Boundary terms in a cluster bound for the Kondo lattice model on the chain at n = 1

Spin-½ electrons move on an infinite one-dimensional lattice. Each site i also has a localized spin ½, labelled i′. The bonds are j–(j+1). Each site has two bonds.

  H = −Σ_bonds t T_ij + Σ_sites J_K S_i·S_i′,

with T_ij = Σ_σ (c†_iσ c_jσ + h.c.) and S_i the spin at i. Here t = 1 and J_K = −2. There is n = 1 electron per site, and e is the ground-state energy per site.

Take 4 consecutive sites, numbered 1 to 4. Which equalities between the means of equivalent operators raise its lower bound on e most, starting from equal weights?

Bounds are rounded outwards (lower ones down, upper ones up). Gaps and percentages come from the printed numbers.

Averaging a ground state over the lattice's symmetries keeps its energy and gives equivalent terms equal means. So if a cluster operator h has the same total coefficient, for each type of term, as one cell of H, then e = ⟨h⟩, which is at least the lowest level λ of h over all sectors of particle number and Sᶻ. Particle–hole symmetry makes a chemical potential unnecessary. A cluster's means refer to the lowest state of h, or to a mixture if there are several. The cluster has the bonds 12 23 34. Equal weights give
  h = −(1/3)(T_12 + T_23 + T_34) − 0.5(S_1·S_1′ + S_2·S_2′ + S_3·S_3′ + S_4·S_4′),
and e ≥ −1.6405. The largest sector has 346 states. Some of the means that should agree are (uncertified)
  S_1·S_1′ 0.130, S_2·S_2′ 0.108;
  T_12 1.668, T_23 0.873.

Upper bounds come from trial states. Uncorrelated sites, filled at random so as to minimize just the on-site terms, have energy −0.5. A Fermi sea among frozen local spins (hardly any net spin) gives e ≤ −1.4028. Matrix-product states of bond dimension 16, 40 and 100 give e ≤ −1.4239, −1.4312 and −1.4323. A gap is the distance from a lower bound to −1.4323, relative to the energy −0.5 + 1.4323 = 0.9323 gained over the uncorrelated sites.

If operators F and G are equivalent in the lattice, a multiple of F − G may be added to h, and the best one forces ⟨F⟩ = ⟨G⟩. Below, operators are averaged over the permutations generated by (1 4)(2 3). We write q_i = n_i − 1, P_ij = c†_i↑ c†_i↓ c_j↓ c_j↑ + h.c. and Y_ij = Σ_σ (c†_iσ c_jσ + h.c.)(n_i,−σ − n_j,−σ)². For the five types of operator whose means disagree most, among simple ones on up to three orbitals, imposing just the most violated relation gives
  Y_12 − Y_23, with mean 0.969: e ≥ −1.5831;
  T_12 − T_23, with mean 0.795: e ≥ −1.5877;
  S_2′·S_3′ − S_1′·S_2′, with mean 0.431: e ≥ −1.6361;
  q_2² T_34 − q_1² T_23, with mean 0.390: e ≥ −1.5946;
  P_12 − P_23, with mean 0.240: e ≥ −1.5999.
Each step below makes such trials and keeps the best, reoptimizing all coefficients.
step | F | G | ⟨F⟩, ⟨G⟩ before | both after | lower bound | its rise as a share of the starting gap
1 | Y_12 | Y_23 | 1.521, 0.552 | 1.047 | −1.5831 | 28%
2 | q_2² | q_1² | 0.451, 0.325 | 0.432 | −1.5676 | 7.4%
3 | q_1² S_1′·S_2 | q_2² S_1·S_2′ | 0.004, −0.039 | −0.011 | −1.5600 | 3.7%
4 | S_1·S_1′ | S_2·S_2′ | 0.123, 0.103 | 0.113 | −1.5542 | 2.8%
5 | S_1′·S_2 | S_2·S_3′ | −0.111, −0.139 | −0.126 | −1.5536 | 0.3%
6 | T_12 | T_23 | 1.332, 1.319 | 1.326 | −1.5527 | 0.4%
7 | S_2·S_3′ | S_1·S_2′ | −0.127, −0.143 | −0.128 | −1.5515 | 0.6%

At step 3 the largest mismatch, 0.122 between S_1′·S_2′ and S_2′·S_3′, would have gained 0.0003, against 0.0076 for the one kept. Steps 1, 2, 3, 5 and 7 bring in operators that h did not contain. Rounded to three decimals, the final certificate adds to h
  −0.008(Y_12 − Y_23) + 0.005(q_2² − q_1²) − 0.012(q_1² S_1′·S_2 − q_2² S_1·S_2′) + 0.762(S_1·S_1′ − S_2·S_2′) + 0.146(S_1′·S_2 − S_2·S_3′) + 0.176(T_12 − T_23) + 0.148(S_2·S_3′ − S_1·S_2′).
With 0, 1, 2, … electrons the lowest levels are about 0.00, −0.83, −1.35, −1.46, −1.551, −1.46, −1.35, −0.83, 0.00. The proved minimum gives e ≥ −1.5515.

Optimizing the weights of H's terms imposes 2 relations and gives −1.5568. Whole families (on any orbitals, primed or not), with X_ij = Σ_σ (c†_iσ c_jσ + h.c.)(n_i,−σ − ½) and S_ij = ½ c†_i σ c_j + h.c. (σ being the Pauli matrices), add to that:
family | more relations | lower bound | share of that gap closed
+ S_i·S_j | 5 | −1.5515 | 4.3%
+ q_k² S_i·S_j | 14 | −1.5524 | 3.5%
+ q_i² | 1 | −1.5562 | 0.5%
+ S_k·S_ij | 1 | −1.5563 | 0.4%
+ q_k² T_ij | 1 | −1.5564 | 0.3%
+ Y_ij | 1 | −1.5565 | 0.2%
+ q_i² q_j² | 1 | −1.5565 | 0.2%
+ the families on up to two orbitals together | 11 | −1.5515 | 4.3%
+ the families on up to three orbitals together | 27 | −1.5515 | 4.3%
The single families' largest mismatches at the optimized weights are S_1′·S_2′ −0.327 against S_2′·S_3′ −0.552; q_1² S_1′·S_2′ −0.133 against q_2² S_2′·S_3′ −0.253; q_2² 0.432 against q_1² 0.407; S_2′·S_24 −0.019 against S_1′·S_13 −0.040; q_2² T_34 0.563 against q_1² T_23 0.527; Y_12 1.046 against Y_23 1.037; q_2² q_3² 0.260 against q_1² q_2² 0.252.
The families q_i q_j, P_ij and X_ij, with three relations in all, gain next to nothing alone and have no row. The last row took 0.3 s from a warm start, and the seven chosen relations reach 100% of its gain over their starting point.

The gap 0.1192 of the best bound splits among the terms of H by the difference of their uncertified means:
term | coefficient per site | mean in the bound | in the best trial state | part of the gap
S_i·S_i′ | −2 | 0.112 | 0.124 | −0.024
T_ij | −1 | 1.327 | 1.184 | 0.143

Result: −1.5515 ≤ e ≤ −1.4323, a gap of 13%. The lower bound comes from step 7, as worked above. The best mean-field energy found, −1.4028, is too high by 0.0295 to 0.1487.